Bose–Hubbard model on the edge-centred honeycomb lattice at filling 2

Each site of the infinite edge-centred honeycomb lattice (A sites at the corners of hexagons and B sites on their edges) holds any number of bosons, n = b†b. An A site (2/5 of all) has 3 neighbours, and a B site has 2 neighbours.
H = −Σ_⟨ij⟩ K_ij + Σ u_i, with K_ij = b_i†b_j + h.c. and u = 4n(n − 1).
Bound e, the lowest energy per site at mean density ⟨n⟩ = 2.

Bounds and percentage ranges are rounded outwards (lower ends down, upper ends up). Gaps and other percentages come from the printed numbers.

Anderson's bound writes H as a sum of overlapping cluster Hamiltonians h, each at least its lowest level. A chemical potential handles the density: replacing u by v = u − 12n shifts e by −24. Each h conserves N = Σ n, so small N can be diagonalized (levels at or near the minimum are rounded down, to certified floors). For the tail of large N, h is bounded by a sum of one-site floors, since ±K_ij ≤ n_i + n_j.
A bond, from A to B, has h = −K₁₂ + (1/3)v₁ + ½v₂. On |0, 4⟩, |1, 3⟩, |2, 2⟩, |3, 1⟩, |4, 0⟩ it is [0, −2, 0, 0, 0; −2, −10, −√6, 0, 0; 0, −√6, −40/3, −√6, 0; 0, 0, −√6, −10, −2; 0, 0, 0, −2, 0]. For N = 0…6 the lowest levels are 0, −6.414, −11.015, −14.037, −15.5854, −15.481, −13.837. For whole n the floor is (4/3)n² − (19/3)n ≥ 3n − 16 on A and 2n² − 9n ≥ 3n − 18 on B, so h ≥ 3N − 34, which is at least −13 from N = 7 on. So e ≥ 24 + 1.2 × (−15.5854) ≥ 5.297.

For the star of bonds around an A site, let h be u − 9.48n at the centre, plus the mean of 1.5u − 14.22n − 3K over its 3 neighbours. For N = 0…10 the lowest levels are 0, −10.045, −16.16, −21.542, −26.226, −29.605, −31.665, −32.769, −32.8519, −31.623, −29.279. For whole n the floor is 4n² − 16.48n ≥ 2.5n − 21.96 on the centre and 2n² − 7.74n ≥ 2.5n − 12.72 on each of 3 tips, so h ≥ 2.5N − 60.12, which is at least −32.62 from N = 11 on. The stars add up to H with u replaced by u − 9.48n, so e ≥ 18.96 + 0.4 × (−32.8519) ≥ 5.819.

Trial states bound e from above. The best Gutzwiller product of one-site states that was found has probabilities P(0), P(1), … ≈ 0.006, 0.194, 0.574, 0.208, 0.017, 0.001, <0.001, … with |⟨b⟩| = 1.23 on A, and 0.004, 0.195, 0.632, 0.161, 0.008, <0.001, … with |⟨b⟩| = 1.15 on B. From its unrounded amplitudes, on-site energy 9.7704 and hopping −3.3997 give e ≤ 6.371. Products of clusters of 2 and 1 sites, holding 1/3 of the bonds, give 6.304. Those of 4 and 2 sites, holding 7/12 of the bonds, give 6.243.

In the table, a cluster's bonds first have equal weights within a class, each with its share of its ends. Then each u, n and bond gets its own weight. The chemical potential is optimized for every entry. Sectors up to the listed N (lower for a row's smaller clusters) are certified one by one, on symmetric states, which hold the lowest level by Perron–Frobenius. A double star is a bond and every bond that touches it. An asterisk means that the tail's floor is reached, so a higher N could do better. Gaps from the reweighted bounds to 6.243 are relative to T = 3.45, the size of the hopping energy in the cluster product.
clusters | sites | N ≤ | states in the largest sector | e ≥ (equal) | e ≥ (reweighted) | gap | seconds
bonds | 2 | 24 | 25 | 5.297 | 5.297 | 27% | 0.1
stars | 4, 3 | 14 | 147 | 5.767 | 5.819 | 12% | 0.6
double stars | 5 | 22 | 8086 | 5.878 | 5.929* | 9.1% | 5

For the double stars, leaving the weights of n, of u or of the bonds unoptimized gives 5.894, 5.886 or 5.898. With all weights free, also making equivalent sites agree on every P(n) up to n = 5 gives 5.930. Thus 5.930 ≤ e ≤ 6.243, and the Gutzwiller bound is too high by 3.7% to 13% of T.

With the hopping scaled by s, using reweighted stars:
s | e ≥ | Gutzwiller e ≤ | its largest |⟨b⟩|
1/4 | 7.862 | 8.000 | 0
1/2 | 7.401 | 7.803 | 0.96
3/4 | 6.681 | 7.171 | 1.16
5/4 | 4.876 | 5.485 | 1.28
3/2 | 3.882 | 4.544 | 1.31
2 | 1.796 | 2.553 | 1.35
As e is concave in s, the true hopping energy at s = 1 is at least (1.796 − 6.243)/1 = −4.447 and at most (6.243 − 7.401)/0.5 = −2.316.